Relaxation rate of a birth–death process with stimulated and spontaneous emission

A count n = 0, 1, 2, … rises by one at rate b(n) = 6n/(n + 2) + 3(n + 1) (saturating self-activation + stimulated and spontaneous emission) and falls by one at rate d(n) = 6n + 0.2n(n − 1) + 0.02n(n − 1)(n − 2) (decay + pairwise competition + three-body loss). Bound the generator's gap Δ, with no cut-off on n.

Bounds are rounded outwards (lower ones down, upper ones up), and the constant B in Hardy's inequality is rounded up. Percentages come from the printed bounds.

For any observable f, the differences f(n+1) − f(n) decay under a tridiagonal matrix whose row n is −d(n), a(n) = b(n) + d(n+1), −b(n+1). Constants drop out, so its lowest level is Δ. A positive trial vector with successive ratios v(n) gives Chen's Barta-type bound Δ ≥ inf κ(n), κ = a(n) − d(n)/v(n−1) − b(n+1)v(n).
With v = 1, κ = (3n⁴ + 32n³ + 253n² + 852n + 300)/[50(n + 2)(n + 3)], and runs 1, 2.4, 3.32, 4.16, 5.03, 419/70, …. Its least value is at n = 0, so Δ ≥ 1.

From π(n+1)/π(n) = b(n)/d(n+1), the equilibrium π runs 0.443, 0.221, 0.143, 0.089, 0.051, 0.028, 0.014, 0.0065, 0.0028, …, with median 1. Hardy's inequality gives Δ ≥ 1/(4B), where B is the largest product of a tail's probability and the resistance Σ1/(πb) between it and the median. From the unrounded π, the largest on each side are 1/b(0) = 1/3 for n = 0 and 0.193 × 1.15 for n ≥ 3. So Δ ≥ 1/(4 × 0.334) ≥ 0.748.

To force κ ≥ x, take p(n) = b(n+1)v(n) from the pivots p(n) = a(n) − x − b(n)d(n)/p(n−1):
n | b | d | a | p at x = 2.97, rounded down | at 2.98, up
0 | 3 | 0 | 9 | 6.03 | 6.02
1 | 8 | 6 | 20.4 | 9.469 | 9.447
2 | 12 | 12.4 | 31.32 | 12.63 | 12.59
3 | 15.6 | 19.32 | 42.48 | 15.64 | 15.57
4 | 19 | 26.88 | 54.2 | 18.57 | 18.42
5 | 156/7 | 35.2 | 2334/35 | 21.47 | 21.12
6 | 25.5 | 44.4 | 80.1 | 24.39 | 23.52
7 | 86/3 | 54.6 | 7094/75 | 27.44 | 25.06
8 | 31.8 | 65.92 | 110.28 | 30.91 | 23.66
9 | 384/11 | 78.48 | 7002/55 | 35.7 | 8.536
10 | 38 | 92.4 | 145.8 | 44.47 | −268.5
11 | 534/13 | 107.8 | 10782/65 | – | –
As p(10) ≥ b(11), continue with v = 1. Then κ(11 + j) − 2.97 ≥ (6j⁴ + 328j³ + 6677j² + 59993j + 199546)/[100(j + 13)(j + 14)] ≥ 0, so Δ ≥ 2.97. The pivot −268.5 shows that a finite block has a level at or below 2.98, so Δ ≤ 2.98.

The same two tests, with x optimized:
pivots kept | tail v | Δ ≥ | Δ ≤ | width over the best upper bound | seconds
2 | 1 | 1.76 | 5.73 | 134% | 0.1
4 | 1 | 2.56 | 3.75 | 40% | 0.1
6 | 1 | 2.876 | 3.19 | 11% | 0.1
9 | 1 | 2.9674 | 2.992 | 0.83% | 0.1
11 | 1 | 2.97257 | 2.9756 | 0.10% | 0.1
13 | 1 | 2.97313 | 2.97341 | 0.0094% | 0.1
15 | 1 | 2.97318 | 2.97320 | <0.001% | 0.1

So 2.97318 ≤ Δ ≤ 2.97320, a width of under 0.001% of the upper bound. Hardy reaches 25% of that bound, and v = 1 reaches 34%. The test function n has ⟨b⟩/Var n ≈ 8.49/2.62, about 1.09 times that bound (uncertified).